Raising a lower bound a few operators at a time: one C=N bond and one C–H σ bond of the molecule BCC=NC with its C3–N bond stretched to 1.60 Å

The molecule C₃H₈BN (SMILES BCC=NC, with its heavy atoms numbered from the left), with its C3–N bond stretched from 1.25 to 1.60 Å. Bond lengths in Å: C3–H10 1.09. We keep 6 electrons in 6 localized RHF/6-31G orbitals, and freeze the other 32. Filled in the mean field: 1 = σ(C3–H10), 2 = σ(C3–N), 3 = π(C3–N). Empty: 4 = π*(C3–N), 5 = σ*(C3–N), 6 = σ*(C3–H10).

Let a_p and b_p remove an up and a down electron from orbital p, and E_pq = a_p†a_q + b_p†b_q. Then H = Σ h_pq E_pq + ½ Σ (pq|rs) (E_pq E_rs − δ_qr E_ps) is defined by these rounded integrals, with h_pq = h_qp and (pq|rs) = (qp|rs) = (rs|pq). Any others are set to zero. That can drop small repulsion integrals. With that and the rounding, this H is only a model of the active space. Energies are in millihartree.
h11 = −2841, h22 = −3070, h33 = −2397, h44 = −2331, h55 = −2363, h66 = −1907, h12 = −136, h15 = −79, h16 = −288, h25 = −62, h26 = −15, h34 = −80, h56 = −56
(11|11) = 704, (11|22) = 379, (11|33) = 335, (11|44) = 410, (11|55) = 408, (11|66) = 648, (22|22) = 668, (22|33) = 485, (22|44) = 488, (22|55) = 633, (22|66) = 379, (33|33) = 455, (33|44) = 452, (33|55) = 484, (33|66) = 327, (44|44) = 494, (44|55) = 509, (44|66) = 398, (55|55) = 646, (55|66) = 406, (66|66) = 648
(12|12) = 13, (13|13) = 17, (14|14) = 31, (15|15) = 22, (16|16) = 159, (23|23) = 46, (24|24) = 23, (25|25) = 175, (26|26) = 16, (34|34) = 157, (35|35) = 23, (36|36) = 9, (45|45) = 34, (46|46) = 20, (56|56) = 21
(11|16) = 14, (11|25) = 98, (11|26) = 29, (11|34) = 114, (11|56) = 9, (22|12) = 19, (22|15) = 33, (22|16) = 87, (22|25) = −33, (22|26) = −13, (22|34) = −33, (33|12) = 11, (33|15) = 19, (33|16) = 61, (33|25) = −45, (33|34) = −59, (44|12) = 12, (44|15) = 13, (44|16) = 90, (55|12) = 16, (55|15) = 26, (55|16) = 98, (55|25) = −29, (55|26) = −10, (55|34) = −29, (66|15) = −8, (66|16) = −13, (66|25) = 99, (66|26) = 24, (66|34) = 106
(12|15) = 16, (12|16) = 16, (12|25) = 10, (12|26) = 10, (12|56) = 12, (13|14) = 22, (13|23) = 10, (13|24) = 8, (13|36) = 10, (13|45) = 9, (13|46) = 15, (14|23) = 15, (14|24) = 10, (14|36) = 14, (14|45) = 13, (14|46) = 22, (15|16) = 9, (15|26) = 11, (15|34) = −8, (15|56) = 17, (16|25) = 40, (16|26) = −10, (16|34) = 37, (16|56) = −11, (23|45) = 35, (23|46) = 9, (24|35) = 23, (25|34) = 130, (25|56) = −10, (26|56) = 16, (34|56) = −9, (36|46) = 13, (45|46) = 8

E₀ is the lowest energy of this finite-basis H for 6 electrons with total spin 0. ⟨H⟩ is linear in the moments γ_pq = ⟨E_pq⟩ and Γ(pq|rs) = ⟨E_pq E_rs⟩ − δ_qr γ_ps, the spin-free one- and two-electron reduced density matrices (RDMs). As H is real, we can take the state to be real, with γ_pq = γ_qp and Γ(pq|rs) = Γ(rs|pq) = Γ(qp|sr). Minimizing ⟨H⟩ over all values of the moments that meet a chosen set of necessary conditions is a semidefinite program, and gives a lower bound (the variational 2-RDM method, or bootstrap).

Our operators are the excitations E_pq, the triplet excitations M_pq = √6 b_p†a_q, the singlet pairs S_pq = b_q a_p + b_p a_q, the triplet pairs T_pq = √6 a_q a_p, the hole pairs S† and T†, and c_p = √2 a_p and c†. The square roots only clear fractions. Averaging a state over all directions of its spin leaves γ and Γ unchanged, so we always do so, for trial states too. Then γ and Γ determine the averages of our operators' products. Normal ordering gives
⟨E_pq†E_rs⟩ = δ_pr γ_qs + Γ(qp|rs)
⟨M_pq†M_rs⟩ = 3δ_pr γ_qs − Γ(qp|rs) − 2Γ(qs|rp)
⟨S_pq†S_rs⟩ = Γ(pr|qs) + Γ(ps|qr)
For holes, add 2δ_pq w_rs + 2δ_rs w_pq − δ_ps w_rq − δ_rq w_ps to each Γ(pq|rs), where w = δ − γ.

The N-representability conditions that we impose are:
- Sum rules, two for the number of electrons and one for the total spin: Σ γ_pp = 6, Σ_r Γ(pq|rr) = 5γ_pq and Σ_r Γ(pr|rq) = −γ_pq.
- Box bounds: 0 ≤ γ_pp ≤ 2, 0 ≤ Γ(pp|qq) ≤ 4, and any other γ is within ±1 and Γ within ±2.
- ⟨A†A⟩ ≥ 0 for each single operator A above.
- The square O†O has ⟨O†O⟩ ≥ 0 for every real combination O of the operators in a chosen basis, so that their moment matrix ⟨A†B⟩ is positive semidefinite. It has a block for each type of operator, and the constant 1 counts as type E. Complete blocks give the P (S, T), Q (S†, T†) and G (E, M) conditions.

This H is small enough to diagonalize, so we do that first. To make a trial state, we take the main kets of the exact lowest state, and optimize and round their amplitudes. This trial state, which we don't normalize, gives an upper bound. In its kets, pq creates the singlet pair a_p†b_q† + a_q†b_p†, and pp creates a_p†b_p†.
ψ = 200|11 22 33⟩ − 49|11 22 44⟩ − 19|11 33 55⟩ − 18|22 33 66⟩ + 8|11 23 45⟩ − 8|11 25 34⟩ + 8|11 44 55⟩ + 6|11 22 34⟩ − 4|11 22 55⟩ + 4|13 22 46⟩ + 4|22 44 66⟩ − 3|11 26 33⟩ − 3|11 33 44⟩ − 3|15 22 33⟩ − 3|22 33 44⟩ + 2|11 25 44⟩ + 2|12 33 56⟩ − 2|12 33 66⟩ + 2|33 55 66⟩ + |15 22 34⟩ − |16 25 33⟩ + |16 25 44⟩ − |22 33 56⟩ + |25 34 66⟩
Its energy is U ≈ −10252.673, and its correlation energy, counted from its first ket, is 108. The orbitals hold 1.98, 1.96, 1.87, 0.13, 0.04 and 0.02 electrons. By the gap we mean U minus the lower bound, and by a gain or loss a rise or fall of the lower bound. We also solve with complete blocks beforehand, and use that bound and E₀ to judge our progress and decide when to stop.

We start with the operators that come nearest to annihilating ψ, those whose ⟨A†A⟩ in ψ is under 0.7 times its average over all states with this number and spin:
Block E: all but the constant, E11, E22, E33, E41, E42, E43, E51, E52, E53, E61, E62 and E63
Block M: all but M41, M42, M43, M51, M52, M53, M61, M62 and M63
Block S: all but S11, S12, S13, S22, S23 and S33
Block S†: all but S44†, S45†, S46†, S55†, S56† and S66†
Block T: all but T12, T13 and T23
Block T†: all but T45†, T46† and T56†
Block c: c4, c5, c6
Block c†: c1†, c2†, c3†
The bound is then −12617.

At each step we look for single operators or small groups that would rule out the current minimizer, and shortlist them, mainly by cheap estimates that use ψ. We try each candidate by solving again, and keep the one that raises the bound most per operator. Those that we show or work through are picked afterwards: the winner, and a sample that favours large gains and violations. Choices are made before rounding, and ties or very near ties are broken arbitrarily. Gains, losses and computed bounds follow from the rounded gaps, so a very small gain or loss shows as zero. Moments, matrix entries, weights and other diagnostics are each rounded from unrounded values, so they can disagree in the last digits, or show as zero when small. Numbers are computed in floating point unless they are called proved. Proved bounds are rounded outwards, and the windows between them come from the printed numbers, as do percentages. By the minimizer we mean the optimal moments, taken near their analytic centre if they aren't unique.

The dual solution is a certificate: it writes ⟨H⟩ as the bound plus nonnegative terms, such as weighted squares. A term's slack is its value in ψ, so the slacks add up to the gap and show where the bound, or ψ, falls short. In a tight certificate, an operator's square can therefore have a large weight only if the operator nearly annihilates ψ. A certificate's split into squares isn't unique, so squares that we quote in different places can come from different splits.

Step 1. The gap is 2364. We try 29 candidates, and show 13.
Slack in each block or other part of the certificate, leaving out any that rounds to zero: box bounds 2271, single operators 13, E 35, M 16, S 6, S† 11, T 3, T† 9.
Terms with most slack, taking at most one from each block: 260(2 + Γ(25|34)) has 461; 175(2 + Γ(25|25)) has 317; 159(2 + Γ(16|16)) has 290.
(a) The minimizer has Γ(14|14) = −2 (−0.03 in ψ; coefficient 31 in ⟨H⟩, counting every term with this moment), Γ(24|24) = −2 (−0.03 in ψ; coefficient 23 in ⟨H⟩), Γ(34|34) = −2 (−0.45 in ψ; coefficient 157 in ⟨H⟩), Γ(11|11) = 2, Γ(12|12) = 0, Γ(13|13) = 0, Γ(22|22) = 2, Γ(23|23) = 0, Γ(33|33) = 2 and Γ(44|44) = 0. For O = S44 + 0.4 S11 + 0.4 S22 + 0.4 S33,
⟨O†O⟩ = 2Γ(44|44) + 0.32Γ(11|11) + 0.32Γ(22|22) + 0.32Γ(33|33) + 1.6Γ(14|14) + 1.6Γ(24|24) + 1.6Γ(34|34) + 0.64Γ(12|12) + 0.64Γ(13|13) + 0.64Γ(23|23) = 1.92 (diagonal) − 9.60 (cross terms) = −7.68, against 1.3 in ψ.
Adding S11, S22 and S33 would constrain Γ(25|25), Γ(16|16), Γ(34|34), Γ(14|14) and 6 more, whose box-bound terms have slack 317 + 290 + 243 + 61 + 220 = 1131. They gain 1157, and separately they gain 463, 426 and 321.
(b) The minimizer has Γ(15|34) = 2 (0.02 in ψ; coefficient −16 in ⟨H⟩) and Γ(16|34) = −2 (−0.04 in ψ; coefficient 74 in ⟨H⟩). For A = E15, B = E16 and C = E43,
⟨A†A⟩ = γ55 + Γ(15|51) = 0
⟨A†B⟩ = γ56 + Γ(15|61) = 0, ⟨B†B⟩ = γ66 + Γ(16|61) = 0
⟨A†C⟩ = Γ(15|34) = 2, ⟨B†C⟩ = Γ(16|34) = −2, ⟨C†C⟩ = γ33 + Γ(34|43) = 2
So O = A − B − C has ⟨O†O⟩ = −6.0, against 1.8 in ψ.
Adding E43 would constrain Γ(25|34), Γ(34|34), Γ(16|34) and Γ(15|34), whose box-bound terms have slack 461 + 243 + 145 + 32 = 881. It gains 906.
Gains from other candidates: E52 → 906; M41 → 326; M52 → 568; M61 → 565; M62 → 271; M63 → 223; S11 → 463; S23 → 217; S44† → 405; S46† → 142; S66† → 412.
We keep E43, which moves an electron from π(C3–N) to π*(C3–N).

In tables, O combines the new operators, and perhaps some already in the basis, so that its square has a negative average at the minimizer.

Step 2. The gap is 1458. We try 29 candidates, and show 10.
Slack by part: box bounds 1386, E 36, M 20, S 6, S† 6, T 1, T† 3.
Terms with most slack: 175(2 + Γ(25|25)) has 317; 159(2 + Γ(16|16)) has 290.
The off-diagonal moments that lower the minimizer's energy most, relative to ψ, are Γ(16|22) = −2 (0.00 in ψ; coefficient 174 in ⟨H⟩), Γ(25|25) = −2 (−0.19 in ψ; coefficient 175 in ⟨H⟩), Γ(16|16) = −2 (−0.18 in ψ; coefficient 159 in ⟨H⟩) and Γ(16|33) = −1.98 (0.00 in ψ; coefficient 122 in ⟨H⟩).
The minimizer has Γ(15|16) = −2 (−0.01 in ψ; coefficient 18 in ⟨H⟩), Γ(16|26) = 2 (0.02 in ψ; coefficient −20 in ⟨H⟩), γ11 = 1.99, γ55 = 0.05, γ66 = 0.01, Γ(15|51) = −0.04, Γ(15|62) = 0.00, Γ(16|61) = 0.00 and Γ(26|62) = −0.01. For O = E15 − E26 + E61,
⟨O†O⟩ = [γ55 + Γ(15|51)] + [γ66 + Γ(26|62)] + [γ11 + Γ(16|61)] − 2Γ(15|62) + 2Γ(15|16) − 2Γ(16|26) = 0.01 + 0.00 + 1.99 + 0.00 − 4.00 − 4.00 = −6.00, against 1.9 in ψ.
Adding E61 would constrain Γ(16|16), Γ(16|25), Γ(16|26), Γ(15|16) and γ15, whose box-bound terms have slack 290 + 157 + 40 + 36 + 16 = 539. It gains 552.
Other candidates:
add | O | ⟨O†O⟩ | in ψ | gain
E42 | E24 + E35 + E42 | −6.2 | 1.8 | 202
E52 | E16 + E25 + E52 | −5.9 | 1.6 | 544
M43 | M25 − 0.6 M43 | −3.3 | 1.8 | 149
M51 | M15 + M26 − M51 | −18 | 5.7 | 266
M52 | M16 + M25 − M52 | −18 | 4.7 | 495
M61 | M15 − M26 − M61 | −18 | 5.8 | 505
S11 | S11 + S55 + S66 | −12 | 3.3 | 445
S12 | S12 + 0.8 S56 − 0.8 S66 | −11 | 1.8 | 223
S55† | S11† + S22† + S55† | −12 | 3.2 | 422
We keep E61, which moves an electron from σ(C3–H10) to σ*(C3–H10).

Step 3. The gap is 906. We try 26 candidates, and show 11.
Slack by part: box bounds 803, E 65, M 14, S 6, S† 12, T 1, T† 5.
Terms with most slack: 175(2 + Γ(25|25)) has 317; 46(2 + Γ(24|35)) has 92.
(a) The minimizer has Γ(26|26) = −2 (0.00 in ψ; coefficient 16 in ⟨H⟩), Γ(25|25) = −2 (−0.19 in ψ; coefficient 175 in ⟨H⟩), Γ(22|22) = 1.79, Γ(55|55) = 0.02, Γ(56|56) = −0.01 and Γ(66|66) = 0.01. For O = S22 + S55 + S66,
⟨O†O⟩ = 2Γ(22|22) + 2Γ(55|55) + 2Γ(66|66) + 4Γ(25|25) + 4Γ(26|26) + 4Γ(56|56) = 3.58 + 0.04 + 0.02 − 8.00 − 8.00 − 0.04 = −12.40, against 3.2 in ψ.
Adding S22 would constrain Γ(25|25), Γ(24|24) and Γ(26|26), whose box-bound terms have slack 317 + 45 + 32 = 394. It gains 364.
(b) The minimizer has Γ(24|35) = −2 (0.00 in ψ; coefficient 46 in ⟨H⟩), Γ(24|24) = −2 (−0.03 in ψ; coefficient 23 in ⟨H⟩), γ22 = 1.89, γ44 = 0.16, γ55 = 0.11, Γ(24|42) = −0.14, Γ(24|53) = −0.02 and Γ(35|53) = −0.06. For O = E24 + E35 + E42,
⟨O†O⟩ = [γ44 + Γ(24|42)] + [γ55 + Γ(35|53)] + [γ22 + Γ(24|42)] + 2Γ(24|53) + 2Γ(24|24) + 2Γ(24|35) = 0.02 + 0.05 + 1.75 − 0.04 − 4.00 − 4.00 = −6.22, against 1.8 in ψ.
Adding E42 would constrain Γ(24|35), Γ(24|24) and Γ(14|24), whose box-bound terms have slack 92 + 45 + 40 = 177. It gains 169.
(c) The minimizer has Γ(22|55) = 0.06 and Γ(25|52) = 0.05. For O = M25 − 0.6 M52,
⟨O†O⟩ = [3γ55 − 2Γ(22|55) − Γ(25|52)] + 0.36[3γ22 − 2Γ(22|55) − Γ(25|52)] + 3.6Γ(25|25) = 0.16 + 1.98 − 7.20 = −5.06, against 1.5 in ψ.
Adding M52 would constrain Γ(25|25), Γ(24|35), Γ(15|26) and Γ(25|33), whose box-bound terms have slack 317 + 92 + 44 + 10 = 463. It gains 405.
Gains from other candidates: E52 → 331; E53 → 134; E62 → 83; M42 → 169; M61 → 93; S12 → 87; S45† → 105; S55† → 384.
We keep M52, which moves an electron from σ(C3–N) to σ*(C3–N) and flips its spin.

Step 4. The gap is 501. We try 27 candidates, and show 7.
Terms with most slack: 31(2 + Γ(14|14)) has 61; 28(2 + Γ(14|36)) has 55; the square of E25 + 0.65 E34 + 0.6 E16 + 0.54 E43 + … with weight 181 has 51.
(a) The minimizer has Γ(26|26) = −2 (0.00 in ψ; coefficient 16 in ⟨H⟩), γ22 = 1.82, γ66 = 0.18, Γ(22|22) = 1.64 and Γ(66|66) = 0.01. For O = S22† + 0.7 S66†,
⟨O†O⟩ = [4 − 4γ22 + 2Γ(22|22)] + 0.49[4 − 4γ66 + 2Γ(66|66)] + 2.8Γ(26|26) = 0.00 + 1.62 − 5.60 = −3.98, against 2.0 in ψ.
Adding S66† would constrain Γ(26|26) and Γ(36|36), whose box-bound terms have slack 32 + 18 = 50. It gains 74.
(b) The minimizer has Γ(14|24) = −2 (0.00 in ψ; coefficient 20 in ⟨H⟩), γ11 = 1.82, γ44 = 0.27, Γ(11|44) = 0.35, Γ(14|41) = −0.18, Γ(22|44) = 0.43 and Γ(24|42) = −0.23. For O = M24 − 0.7 M41,
⟨O†O⟩ = [3γ44 − 2Γ(22|44) − Γ(24|42)] + 0.49[3γ11 − 2Γ(11|44) − Γ(14|41)] + 4.2Γ(14|24) = 0.18 + 2.42 − 8.40 = −5.80, against 2.8 in ψ.
Adding M41 would constrain Γ(14|14), Γ(14|36) and Γ(14|24), whose box-bound terms have slack 61 + 55 + 40 = 156. It gains 126.
Gains from other candidates: E41 → 143; E63 → 63; M42 → 86; S11 → 128; S44† → 151.
We keep S44†, which puts a singlet pair into π*(C3–N). To see why S33† and S44† go together, note that S33†|11 22 44⟩ = S44†|11 22 33⟩. These kets have amplitudes −49 and 200 in ψ, so they cancel in S33† + 0.24 S44†. Its square averages to 0.0038 in ψ, against 0.23 for S33† alone. The new certificate has S44† in the square of S33† + 0.76 S11† + 0.65 S25† + 0.4 S44† + …, with weight 26, and its cross terms with S44† supply all of the coefficient 31 of Γ(14|14) in ⟨H⟩.

Step 5. The gap is 350. We try 24 candidates, and show 12.
(a) The minimizer has Γ(36|36) = −2 (0.00 in ψ; coefficient 9 in ⟨H⟩), Γ(33|33) = 1.68 and Γ(66|66) = 0.01. For O = S66 + 0.7 S33,
⟨O†O⟩ = 2Γ(66|66) + 0.98Γ(33|33) + 2.8Γ(36|36) = 0.02 + 1.65 − 5.60 = −3.93, against 1.8 in ψ.
Adding S33 would constrain Γ(35|35) and Γ(36|36), whose box-bound terms have slack 45 + 18 = 63. It gains 62.
(b) The minimizer has Γ(15|15) = −2 (0.00 in ψ; coefficient 22 in ⟨H⟩), γ11 = 1.81, γ55 = 0.20, Γ(11|11) = 1.64 and Γ(55|55) = 0.03. For O = S11† + 0.7 S55†,
⟨O†O⟩ = [4 − 4γ11 + 2Γ(11|11)] + 0.49[4 − 4γ55 + 2Γ(55|55)] + 2.8Γ(15|15) = 0.04 + 1.60 − 5.60 = −3.96, against 1.9 in ψ.
Adding S55† would constrain Γ(35|35) and Γ(15|15), whose box-bound terms have slack 45 + 44 = 89. It gains 110.
(c) The minimizer has Γ(26|26) = −2 (0.00 in ψ; coefficient 16 in ⟨H⟩), γ22 = 1.80, γ66 = 0.19 and Γ(22|22) = 1.62. For O = S22† + 0.7 S66†,
⟨O†O⟩ = [4 − 4γ22 + 2Γ(22|22)] + 0.49[4 − 4γ66 + 2Γ(66|66)] + 2.8Γ(26|26) = 0.04 + 1.60 − 5.60 = −3.96, against 2.0 in ψ.
Adding S66† would constrain Γ(26|26) and Γ(36|36), whose box-bound terms have slack 32 + 18 = 50. It gains 77.
Gains from other candidates: E41 → 48; E63 → 62; M41 → 29; M53 → 50; M62 → 33; M63 → 39; S13 → 44; S46† → 47; T46† → 25.
We keep S55†, which puts a singlet pair into σ*(C3–N).

Step 6. The gap is 240.3. We try 25 candidates, and show 7.
Terms with most slack: 28(2 + Γ(14|36)) has 55; the square of E25 + 0.68 E16 + 0.47 E34 + 0.43 E43 + … with weight 213 has 40.
(a) The minimizer has Γ(14|36) = −2 (−0.04 in ψ; coefficient 28 in ⟨H⟩), γ33 = 1.77, γ66 = 0.15, Γ(11|66) = 0.03, Γ(16|34) = −0.02, Γ(16|61) = 0.03, Γ(33|44) = 0.08 and Γ(34|43) = −0.05. For O = M16 − 0.6 M43,
⟨O†O⟩ = [3γ66 − 2Γ(11|66) − Γ(16|61)] + 0.36[3γ33 − 2Γ(33|44) − Γ(34|43)] + 1.2[2Γ(14|36) + Γ(16|34)] = 0.36 + 1.87 − 4.82 = −2.59, against 1.9 in ψ.
Adding M43 would constrain Γ(14|36), whose box-bound term has slack 55. It gains 58.9.
(b) The minimizer has Γ(26|26) = −2 (0.00 in ψ; coefficient 16 in ⟨H⟩), γ22 = 1.85, Γ(22|22) = 1.81 and Γ(66|66) = 0.02. For O = S22† + 0.7 S66†,
⟨O†O⟩ = [4 − 4γ22 + 2Γ(22|22)] + 0.49[4 − 4γ66 + 2Γ(66|66)] + 2.8Γ(26|26) = 0.22 + 1.69 − 5.60 = −3.69, against 2.0 in ψ.
Adding S66† would constrain Γ(26|26) and Γ(36|36), whose box-bound terms have slack 32 + 18 = 50. It gains 68.9.
Gains from other candidates: E22 → 5.7; M41 → 29.8; M63 → 41.3; S22 → 34.8; S46† → 45.3.
We keep S66†, which puts a singlet pair into σ*(C3–H10).

Step 7. The gap is 171.4. We try 24 candidates, and show 10.
Off the diagonal, the energy is lowered most by Γ(25|34) = −0.45 (−0.23 in ψ; coefficient 260 in ⟨H⟩), Γ(14|36) = −2 (−0.04 in ψ; coefficient 28 in ⟨H⟩), γ16 = 0.08 (0.00 in ψ; coefficient −576 in ⟨H⟩) and Γ(25|25) = −0.43 (−0.19 in ψ; coefficient 175 in ⟨H⟩).
add | O | ⟨O†O⟩ | in ψ | gain
E33 | E25 + 0.8 E16 + 0.7 E34 + 0.5 E43 + 0.3 E61 − 0.2 E33 | −0.12 | 0.34 | 6.1
E41 | E36 + 0.7 E41 | −1.9 | 0.86 | 44.6
E63 | E14 + 0.7 E63 | −1.9 | 0.86 | 46.3
M43 | M16 − 0.6 M43 | −2.6 | 1.9 | 62.2
M53 | M24 − 0.3 M53 | −0.28 | 0.27 | 5.3
M61 | M34 − 0.6 M61 | −2.2 | 2.4 | 55.7
S13 | S46 + 0.7 S13 | −1.9 | 0.81 | 43.0
S45† | S23† + 0.4 S45† | −0.39 | 0.15 | 13.3
S46† | S13† + 0.7 S46† | −2.0 | 0.81 | 55.1
T13 | T46 + 0.3 T13 | −0.61 | 0.50 | 24.7
We keep M43, which moves an electron from π(C3–N) to π*(C3–N) and flips its spin. Note that M34|11 22 44⟩ = −M43|11 22 33⟩. These kets have amplitudes −49 and 200 in ψ, so they cancel in M34 − 0.24 M43. Its square averages to 0.015 in ψ, against 0.35 for M34 alone. The new certificate has M43 in the square of M25 + 0.99 M16 + 0.98 M11 + 0.69 M34 − 0.38 M43 + …, with weight 18, and its cross terms with M43 supply all of the coefficient 28 of Γ(14|36) in ⟨H⟩.

Step 8. The gap is 109.2. We try 28 candidates, and show 6.
Slack by part: E 42, M 23, S 6, S† 31, T 1, T† 6.
Off the diagonal, the energy is lowered most by Γ(25|34) = −0.52 (−0.23 in ψ; coefficient 260 in ⟨H⟩), Γ(25|25) = −0.48 (−0.19 in ψ; coefficient 175 in ⟨H⟩) and Γ(16|16) = −0.43 (−0.18 in ψ; coefficient 159 in ⟨H⟩).
add | O | ⟨O†O⟩ | in ψ | gain
E11, E33, E52 | E25 − 0.5 E33 + 0.4 E11 + 0.3 E43 + 0.3 E52 | −0.33 | 0.23 | 74.1
E52 | E25 + 0.9 E34 + 0.5 E52 + 0.4 E43 | −0.39 | 0.22 | 41.4
M61 | M16 + 0.9 M34 − 0.4 M43 − 0.4 M61 | −0.72 | 0.68 | 12.7
S11 | S66 + 0.2 S11 | −0.19 | 0.050 | 17.9
S46† | S13† + 0.3 S46† | −0.11 | 0.13 | 7.7
S56† | S11† + 0.7 S12† + 0.3 S56† + 0.2 S66† | −0.12 | 0.20 | 5.1
We keep E52, which moves an electron from σ(C3–N) to σ*(C3–N). The new certificate has E52 in the square of E25 + 0.51 E34 + 0.34 E43 + 0.21 E52 + …, with weight 255, and its cross terms with E52 supply 109 of the coefficient 175 of Γ(25|25) in ⟨H⟩.

Step 9. The gap is 67.8. We try 28 candidates, and show 12.
(a) The minimizer has Γ(11|33) = 3.43 (3.70 in ψ) and Γ(14|36) = −0.37 (−0.04 in ψ; coefficient 28 in ⟨H⟩). For A = S13† and B = S46†,
⟨A†A⟩ = 2 − γ11 − γ33 + Γ(11|33) + Γ(13|31) = 0.05
⟨A†B⟩ = Γ(14|36) + Γ(16|34) = −0.49, ⟨B†B⟩ = 2 − γ44 − γ66 + Γ(44|66) + Γ(46|64) = 1.81
So O = A + 0.3B has ⟨O†O⟩ = −0.081, against 0.13 in ψ.
Adding S46† gains 5.5.
(b) The minimizer has Γ(22|44) = 0.35 (0.24 in ψ) and Γ(25|34) = −0.38 (−0.23 in ψ; coefficient 260 in ⟨H⟩). For A = M24 and B = M53,
⟨A†A⟩ = 3γ44 − 2Γ(22|44) − Γ(24|42) = 0.101
⟨A†B⟩ = −Γ(24|35) − 2Γ(25|34) = 0.775, ⟨B†B⟩ = 3γ33 − 2Γ(33|55) − Γ(35|53) = 5.27
So O = A − 0.15B has ⟨O†O⟩ = −0.013, against 0.034 in ψ.
Adding M53 gains 1.5.
(c) The minimizer has Γ(22|66) = 0.20 (0.04 in ψ) and Γ(11|11) = 1.87 (1.98 in ψ). For A = E66, B = E11, C = E22 and D = E33,
⟨A†A⟩ = γ66 + Γ(66|66) = 0.123
⟨A†B⟩ = Γ(11|66) = 0.001, ⟨B†B⟩ = γ11 + Γ(11|11) = 3.747
⟨A†C⟩ = Γ(22|66) = 0.200, ⟨B†C⟩ = Γ(11|22) = 3.639, ⟨C†C⟩ = γ22 + Γ(22|22) = 3.75
⟨A†D⟩ = Γ(33|66) = 0.17, ⟨B†D⟩ = Γ(11|33) = 3.43, ⟨C†D⟩ = Γ(22|33) = 3.45, ⟨D†D⟩ = γ33 + Γ(33|33) = 3.53
So O = A + 0.8B − 0.6C − 0.2D has ⟨O†O⟩ = −0.057, against 0.041 in ψ.
Adding E11, E22 and E33 gains 44.5, and separately they gain 2.9, 6.2 and 7.3.
Gains from other candidates: E11 and E22 → 36.8; E11 and E33 → 32.7; E33 → 7.3; M41 → 1.4; M42 → 1.5; M61 → 11.2; M63 → 2.7; S11 → 18.0; T12 → 2.6.
We keep E11 and E22. The sum E11 + E66 counts the electrons in σ(C3–H10) and σ*(C3–H10) together, and that number fluctuates much less than its parts: its variance is 0.0019 in ψ, against 0.035 for E11 alone. The new certificate has E11 in the square of E25 + 0.91 E66 − 0.76 E22 + 0.75 E11 + …, with weight 112.

Step 10. The gap is 31.0. We try 24 candidates, and show 11.
Terms with most slack: the square of M16 + 0.95 M25 − 0.62 M11 + 0.42 M34 + … with weight 29 has 5; the square of E25 + 0.61 E66 + 0.51 E34 − 0.5 E22 + … with weight 195 has 3.5; the square of S11† + 0.33 S22† + 0.3 S33† − 0.25 S16† + … with weight 108 has 3.3.
(a) The minimizer has Γ(14|36) = −0.26 (−0.04 in ψ; coefficient 28 in ⟨H⟩), γ33 = 1.84, γ44 = 0.156, Γ(14|41) = −0.142 and Γ(36|63) = −0.03. For O = E14 + 0.1 E63,
⟨O†O⟩ = [γ44 + Γ(14|41)] + 0.01[γ33 + Γ(36|63)] + 0.2Γ(14|36) = 0.014 + 0.018 − 0.052 = −0.020, against 0.013 in ψ.
Adding E63 gains 0.7.
(b) The minimizer has Γ(35|35) = −0.15 (−0.04 in ψ; coefficient 23 in ⟨H⟩), Γ(45|45) = −0.016 (0.011 in ψ; coefficient 34 in ⟨H⟩), Γ(44|44) = 0.08 (0.11 in ψ), Γ(33|33) = 1.82, Γ(34|34) = −0.44 and Γ(55|55) = 0.02. For O = S44 + 0.7 S55 + 0.3 S33,
⟨O†O⟩ = 2Γ(44|44) + 0.98Γ(55|55) + 0.18Γ(33|33) + 2.8Γ(45|45) + 1.2Γ(34|34) + 0.84Γ(35|35) = 0.16 + 0.02 + 0.33 − 0.04 − 0.53 − 0.13 = −0.19, against 0.035 in ψ.
Adding S33 gains 3.4.
(c) The minimizer has γ66 = 0.0434 (0.019 in ψ), γ11 = 1.9542, Γ(11|11) = 1.952, Γ(11|66) = 0.004 and Γ(66|66) = 0.014. For O = E66 + 0.74 E11 − 1.5,
⟨O†O⟩ = [γ66 + Γ(66|66)] + 0.5476[γ11 + Γ(11|11)] + 2.25 + 1.48Γ(11|66) − 3γ66 − 2.22γ11 = 0.0574 + 2.1390 + 2.2500 + 0.0059 − 0.1302 − 4.3383 = −0.0162, against 0.0039 in ψ.
Adding the constant gains 7.7.
Gains from other candidates: E33 → 7.7; E62 → 1.8; M51 → 0.5; M61 → 6.4; S11 → 4.7; S22 → 1.0; T12 → 0.3; T46† → 0.1.
We keep the constant.

Step 11. The gap is 23.31. We try 24 candidates, and show 9.
(a) The minimizer has Γ(35|35) = −0.20 (−0.04 in ψ; coefficient 23 in ⟨H⟩), Γ(45|45) = −0.022 (0.011 in ψ; coefficient 34 in ⟨H⟩), Γ(33|33) = 1.85, Γ(34|34) = −0.44, Γ(44|44) = 0.13 and Γ(55|55) = 0.03. For O = S55 + 0.9 S44 + 0.3 S33,
⟨O†O⟩ = 2Γ(55|55) + 1.62Γ(44|44) + 0.18Γ(33|33) + 3.6Γ(45|45) + 1.2Γ(35|35) + 1.08Γ(34|34) = 0.06 + 0.21 + 0.33 − 0.08 − 0.24 − 0.48 = −0.20, against 0.063 in ψ.
Adding S33 gains 1.61.
(b) The minimizer has Γ(11|33) = 3.64 (3.70 in ψ) and Γ(14|36) = −0.25 (−0.04 in ψ; coefficient 28 in ⟨H⟩). For A = S13† and B = S46†,
⟨A†A⟩ = 2 − γ11 − γ33 + Γ(11|33) + Γ(13|31) = 0.005
⟨A†B⟩ = Γ(14|36) + Γ(16|34) = −0.28, ⟨B†B⟩ = 2 − γ44 − γ66 + Γ(44|66) + Γ(46|64) = 1.84
So O = A + 0.1B has ⟨O†O⟩ = −0.033, against 0.0073 in ψ.
Adding S46† gains 1.07.
Gains from other candidates: E41 → 1.74; E62 → 1.37; M61 → 5.07; S11 → 1.93; S45† → 0.70; T23 → 0.03; T45† → 0.34.
We keep M61, which moves an electron from σ(C3–H10) to σ*(C3–H10) and flips its spin. Note that M16|22 33 66⟩ = −M61|11 22 33⟩. These kets have amplitudes −18 and 200 in ψ, so they cancel in M16 − 0.09 M61. Its square averages to 0.0039 in ψ, against 0.051 for M16 alone.

Step 12. The gap is 18.24. We try 24 candidates, and show 10.
(a) The minimizer has Γ(33|66) = 0.053 (0.034 in ψ) and Γ(22|44) = 0.30 (0.24 in ψ). For A = M36, B = M14, C = M24 and D = M41,
⟨A†A⟩ = 3γ66 − 2Γ(33|66) − Γ(36|63) = 0.008
⟨A†B⟩ = −2Γ(13|64) − Γ(14|63) = −0.001, ⟨B†B⟩ = 3γ44 − 2Γ(11|44) − Γ(14|41) = 0.021
⟨A†C⟩ = −2Γ(23|64) − Γ(24|63) = −0.006, ⟨B†C⟩ = −2Γ(12|44) − Γ(14|42) = 0.006, ⟨C†C⟩ = 3γ44 − 2Γ(22|44) − Γ(24|42) = 0.017
⟨A†D⟩ = −Γ(14|36) − 2Γ(16|34) = 0.205, ⟨B†D⟩ = −3Γ(14|14) = 0.28, ⟨C†D⟩ = −3Γ(14|24) = 0.15, ⟨D†D⟩ = 3γ11 − 2Γ(11|44) − Γ(14|41) = 5.47
So O = A + 0.6B + 0.5C − 0.1D has ⟨O†O⟩ = −0.019, against 0.042 in ψ.
Adding M41 gains 0.41.
(b) The minimizer has Γ(35|35) = −0.20 (−0.04 in ψ; coefficient 23 in ⟨H⟩), Γ(45|45) = −0.013 (0.011 in ψ; coefficient 34 in ⟨H⟩), Γ(33|33) = 1.84, Γ(34|34) = −0.46, Γ(44|44) = 0.14 and Γ(55|55) = 0.03. For O = S55 + 0.9 S44 + 0.3 S33,
⟨O†O⟩ = 2Γ(55|55) + 1.62Γ(44|44) + 0.18Γ(33|33) + 3.6Γ(45|45) + 1.2Γ(35|35) + 1.08Γ(34|34) = 0.060 + 0.227 + 0.331 − 0.047 − 0.240 − 0.497 = −0.166, against 0.063 in ψ.
Adding S33 gains 1.64.
Gains from other candidates: E51 → 0.87; E62 → 1.40; E63 → 0.46; M42 → 0.45; M53 → 1.04; S11 → 1.35; S45† → 0.86; T45† → 0.21.
We keep S33, which takes a singlet pair from π(C3–N). Note that S44|11 22 44⟩ = S33|11 22 33⟩. These kets have amplitudes −49 and 200 in ψ, so they cancel in S44 + 0.24 S33. Its square averages to 0.0040 in ψ, against 0.23 for S44 alone. The new certificate has S33 in the square of S16 + 0.88 S55 + 0.8 S44 + 0.23 S33 + …, with weight 13, and its cross terms with S33 supply 11 of the coefficient 23 of Γ(35|35) in ⟨H⟩.

Step 13. The gap is 16.60. We try 27 candidates, and show 8.
Terms with most slack: the square of E25 + 0.91 E11 + 0.9 E66 − 1.67 + … with weight 189 has 2.6; the square of S11† + 0.51 S22† + 0.44 S12† + 0.24 S33† + … with weight 61 has 1.5.
Off the diagonal, the energy is lowered most by Γ(25|34) = −0.27 (−0.23 in ψ; coefficient 260 in ⟨H⟩), Γ(11|25) = −0.055 (−0.020 in ψ; coefficient 196 in ⟨H⟩), Γ(11|26) = −0.17 (−0.05 in ψ; coefficient 58 in ⟨H⟩) and Γ(16|16) = −0.21 (−0.18 in ψ; coefficient 159 in ⟨H⟩).
add | O | ⟨O†O⟩ | in ψ | gain
E41 | E36 + 0.8 E14 + 0.1 E41 | −0.015 | 0.011 | 0.82
E42 | E14 + 0.9 E36 + 0.8 E45 + 0.6 E32 + 0.1 E42 | −0.012 | 0.025 | 0.41
E51, E62 | E26 − 0.8 E25 + 0.8 E34 + 0.1 E43 + 0.07 E62 − 0.06 E51 | −0.010 | 0.022 | 2.73
M53 | M24 − 0.1 M53 | −0.034 | 0.010 | 0.45
S11 | S66 + 0.4 S55 + 0.2 S44 + 0.1 S11 | −0.030 | 0.020 | 1.27
S11, S22 | S66 + 0.9 S55 + 0.1 S11 + 0.1 S22 | −0.088 | 0.0041 | 2.47
S22 | S55 + 0.7 S66 + 0.14 S22 | −0.034 | 0.025 | 1.05
S45† | S23† + 0.2 S45† | −0.031 | 0.013 | 0.74
We keep E51 and E62.

Step 14. The gap is 13.87. We try 26 candidates, and show 9.
add | O | ⟨O†O⟩ | in ψ | gain
E41 | E36 + 0.6 E14 + 0.1 E41 | −0.011 | 0.011 | 0.89
E42 | E36 + E45 + 0.8 E14 + 0.6 E32 + 0.1 E42 | −0.010 | 0.022 | 0.31
M42 | M35 − 0.1 M42 | −0.038 | 0.011 | 0.46
M53 | M24 − 0.1 M53 | −0.033 | 0.010 | 0.39
M62 | M26 + 0.4 M34 − 0.4 M66 − 0.11 M43 − 0.06 M62 | −0.0081 | 0.023 | 0.29
S11 | S66 + 0.8 S44 + 0.7 S55 + 0.2 S11 + 0.2 S33 | −0.067 | 0.068 | 0.98
S11, S22 | S66 + 0.9 S55 + 0.1 S11 + 0.1 S22 | −0.069 | 0.0041 | 2.19
S56† | S11† + 0.8 S12† − 0.3 S22† + 0.08 S66† + 0.07 S44† + 0.06 S56† | −0.0051 | 0.019 | 0.16
T23 | T45 − 0.6 T46 − 0.05 T23 | −0.0077 | 0.010 | 0.07
We keep S11 and S22. Note that S66|22 33 66⟩ = S11|11 22 33⟩. These kets have amplitudes −18 and 200 in ψ, so they cancel in S66 + 0.09 S11. Its square averages to 0.0010 in ψ, against 0.032 for S66 alone. The new certificate has S11 in the square of S66 + 0.65 S16 + 0.6 S55 + 0.13 S11 + …, with weight 28, and its cross terms with S11 supply 8.9 of the coefficient 22 of Γ(15|15) in ⟨H⟩.

Step 15. The gap is 11.68. We try 22 candidates, and show 6.
Terms with most slack: the square of E25 + 0.71 E34 + 0.61 E11 − 1.36 + … with weight 244 has 2.0; the square of S16† + S11† + 0.82 S12† + 0.49 S34† + … with weight 33 has 1.0; the square of M16 + 0.37 M11 − 0.3 M55 − 0.26 M44 + … with weight 66 has 0.8.
Off the diagonal, the energy is lowered most by Γ(25|34) = −0.27 (−0.23 in ψ; coefficient 260 in ⟨H⟩), Γ(11|25) = −0.048 (−0.020 in ψ; coefficient 196 in ⟨H⟩) and Γ(25|25) = −0.213 (−0.191 in ψ; coefficient 175 in ⟨H⟩).
add | O | ⟨O†O⟩ | in ψ | gain
E41 | E36 + 0.7 E14 + 0.1 E41 | −0.013 | 0.011 | 0.67
M42 | M35 − 0.1 M42 | −0.030 | 0.011 | 0.45
M51 | M11 + 0.5 M66 + 0.2 M26 − 0.2 M55 + 0.1 M21 − 0.03 M51 | −0.0015 | 0.012 | 0.22
M53 | M24 − 0.1 M53 | −0.041 | 0.010 | 0.56
S23 | S45 + 0.1 S23 | −0.023 | 0.0026 | 0.49
T23 | T45 − 0.5 T46 − 0.06 T23 | −0.010 | 0.012 | 0.14
We keep E41, which moves an electron from σ(C3–H10) to π*(C3–N).

Step 16. The gap is 11.01. We try 20 candidates, and show 9.
Slack by part: E 7.0, M 2.0, S 0.4, S† 1.0, T 0.2, T† 0.4.
add | O | ⟨O†O⟩ | in ψ | gain
E53 | E35 + 0.04 E53 | −0.0024 | 0.0039 | 0.30
M42 | M35 − 0.1 M42 | −0.032 | 0.011 | 0.47
M53 | M24 − 0.1 M53 | −0.041 | 0.010 | 0.47
M62 | M66 − 0.4 M22 − 0.4 M55 + 0.04 M62 | −0.0062 | 0.017 | 0.34
S23 | S45 + 0.2 S23 | −0.023 | 0.013 | 0.44
S45† | S23† + 0.1 S45† | −0.025 | 0.0026 | 0.60
T23 | T45 − 0.05 T23 | −0.0047 | 0.0095 | 0.08
T45† | T23† − 0.05 T45† | −0.0082 | 0.0093 | 0.19
T56† | T25† + 0.4 T34† + 0.03 T56† | −0.0024 | 0.0086 | 0.10
We keep S45†, which puts a singlet pair into π*(C3–N) and σ*(C3–N). The new certificate has S45† in the square of S23† + 0.14 S45† + 0.06 S24† − 0.05 S36† + …, with weight 31, and its cross terms with S45† supply 8.8 of the coefficient 46 of Γ(24|35) in ⟨H⟩.

With 19 operators added, the bound is −10263.08 and the gap is 10.41. We stop here, because little is left to gain in this way.

Gains from completing one block: E → 0.59; M → 0.62; S → 0.23; S† → 0.21; T → 0.11; T† → 0.09.
Completing every block, which gives all of P, Q and G, would leave a gap of 9.14. Adding the T1 and T2 conditions as well, ⟨O†O + OO†⟩ ≥ 0 for every cubic O, would leave 1.717.

The sum-of-squares certificate for the conditions that we chose, rounded to rational numbers and verified in exact arithmetic, proves E₀ ≥ −10263.09. These are some of its main squares:
weight | operator | slack
375 | E25 + 0.35 E34 + 0.3 E66 − 0.7 + … | 1.3
332 | E16 − 0.42 E66 − 0.36 E11 + 0.62 + … | 0.6
182 | E11 + 0.99 E66 + 0.47 E34 − 1.89 + … | 1.0
102 | M16 + 0.14 M25 − 0.1 M61 − 0.08 M26 + … | 0.4
63 | E34 + 0.45 E12 − 0.41 E56 + 0.25 E65 + … | 0.9
42 | M25 + 0.38 M34 − 0.14 M43 − 0.12 M52 + … | 0.2
Since E25 puts an electron into the nearly full σ(C3–N), it nearly annihilates ψ, and its square averages to only 0.047 there.

With the trial state, we have proved −10263.09 ≤ E₀ ≤ −10252.67, a window of 10.42, or 10% of ψ's correlation energy. Our earlier diagonalization gave E₀ ≈ −10253.95, so the lower bound is off by 9.14 and the upper by 1.28.